Consistent marginals for the spin-(1, ½) Kitaev–Heisenberg bond-alternating chain with a field along z

Each cell n ∈ ℤ has spins aₙ and bₙ of lengths 1 and ½ (ħ = 1), and

H = Σₙ [aₙ·bₙ + 0.5 (aˣₙbˣₙ + bₙ·aₙ₊₁ + bᶻₙaᶻₙ₊₁) − 0.25 (aᶻₙ + bᶻₙ)].

Bound the ground-state energy per cell, e, by requiring a cluster's density matrix to look translation invariant.

Gaps and percentages come from the printed, rounded numbers.

On the consecutive sites a₁, b₁, a₂, sharing each term equally among its copies gives

K = a₁·b₁ + (1/2) (aˣ₁bˣ₁ + b₁·a₂ + bᶻ₁aᶻ₂) − (1/8) (aᶻ₁ + aᶻ₂) − (1/4) bᶻ₁,

whose translates add up to H. The sectors of K begin at −1.445 for even parity of the number of steps down from all spins up and −1.61752 for odd. So e ≥ −1.6176 (bounds are verified and rounded outwards). Averaged over translations, the true state has the same reduced density matrix (marginal) on a₁ and a₂, and minimizing ⟨K⟩ under that condition raises the bound to −1.5747. To see what matters, each row below requires one more operator to have the same mean on all its copies in the cluster. Each was picked for its gain and simplicity, from up to 13 tried at that step. Any last rows that gained almost nothing are left out.

operator | copies' means in the previous optimal density matrix | e ≥ | part of the full gain so far
(aᶻₙ)² | 0.82, 0.96 | −1.5809 | 86%
aᶻₙ | 0.69, 0.84 | −1.5750 | 99%

The multipliers of these conditions add terms that cancel between translates. Rounded, they give the certificate

K′ = a₁·b₁ + 0.5 aˣ₁bˣ₁ + 0.5 b₁·a₂ + 0.5 bᶻ₁aᶻ₂ − 0.26 aᶻ₁ + 0.01 aᶻ₂ − 0.25 bᶻ₁ − 0.22 (aᶻ₁)² + 0.22 (aᶻ₂)².

The sectors of K′ begin at −1.569 for even parity and −1.57581 for odd. So e ≥ −1.5759. The last row's −1.5750 uses the multipliers before rounding, and the full −1.5747 uses all the conditions, in separate certificates.

On a₁…b₂, equal shares give −1.6179, and equal marginals on a₁b₁ and a₂b₂ give −1.5658.

operator | copies' means in the previous optimal density matrix | e ≥ | part of the full gain so far
aₙ·bₙ | −0.73, −0.97 | −1.5677 | 96%
aˣₙbˣₙ | −0.280, −0.301 | −1.5669 | 98%

Rounded, the multipliers of these conditions give

K″ = 0.9 a₁·b₁ + 0.1 a₂·b₂ + 0.3 aˣ₁bˣ₁ + 0.2 aˣ₂bˣ₂ + 0.5 b₁·a₂ + 0.5 bᶻ₁aᶻ₂ − 0.125 aᶻ₁ − 0.125 aᶻ₂ − 0.125 bᶻ₁ − 0.125 bᶻ₂.

The sectors of K″ begin at −1.5672 for even parity and −1.544 for odd. So e ≥ −1.5672. The last row's −1.5669 uses the multipliers before rounding, and the full −1.5658 uses all the conditions, in separate certificates.

Matrix-product states of bond dimension χ give e ≤ −1.5345 (χ = 2), −1.54020 (χ = 4) and −1.54027 (χ = 8 to 32). The best product state found has −1.12500, so the correlation energy is about 0.41527. The table's three lower bounds impose no condition, equal means for the terms of H, and equal marginals. The gap from the third to −1.54027 is given relative to the correlation energy.

best cluster tried of each length | states | no condition | terms of H | marginals | gap | time
a₁b₁a₂ | 18 | −1.6176 | −1.587 | −1.5747 | 8.3% | 0.03 s
a₁…b₂ | 36 | −1.6179 | −1.5667 | −1.5658 | 6.1% | 0.04 s
a₁…a₃ | 108 | −1.586 | −1.5474 | −1.5443 | 0.97% | 0.09 s
a₁…b₃ | 216 | −1.587 | −1.5453 | −1.5438 | 0.85% | 0.4 s
b₁…b₄ | 432 | −1.632 | −1.5429 | −1.54112 | 0.20% | 3 s

Hence −1.54112 ≤ e ≤ −1.54027. The lower bound comes from the marginals on b₁…b₄, by a separate certificate that is not printed. On b₁…b₄, operators outside H close 68% of the gap left at −1.5429.

uncertified mean | optimum on 3 spins | on 7 | trial state
aₙ·bₙ | −0.854 | −0.888 | −0.889
aˣₙbˣₙ | −0.271 | −0.268 | −0.265
bₙ·aₙ₊₁ | −0.610 | −0.507 | −0.503
bᶻₙaᶻₙ₊₁ | −0.299 | −0.284 | −0.286
aᶻₙ | 0.811 | 0.801 | 0.806
bᶻₙ | −0.286 | −0.307 | −0.310
(aᶻₙ)² | 0.836 | 0.824 | 0.826

The optimum has entropy 0.52 bits on a₁b₁a₂ but 0.71 on a₁, a drop that no translation-invariant state can have. On b₁…b₄ the drop is 0.17 bits.

With coefficient g on O = aᶻₙ + bᶻₙ, equal marginals within a₁…b₃ and freshly optimized trial states with χ ≤ 16 give:

g | e ≥ | e ≤ | product state | gap | ⟨O⟩ at the optimum | in the trial state
−0.125 | −1.4826 | −1.4784 | −1.0625 | 1.0% | 0.484 | 0.493
−0.25 | −1.5438 | −1.54027 | −1.12500 | 0.85% | 0.493 | 0.496
−0.375 | −1.6056 | −1.6023 | −1.1875 | 0.80% | 0.496 | 0.497
−0.5 | −1.6677 | −1.6645 | −1.2500 | 0.77% | 0.497 | 0.498
−0.75 | −1.7922 | −1.7892 | −1.3750 | 0.72% | 0.499 | 0.499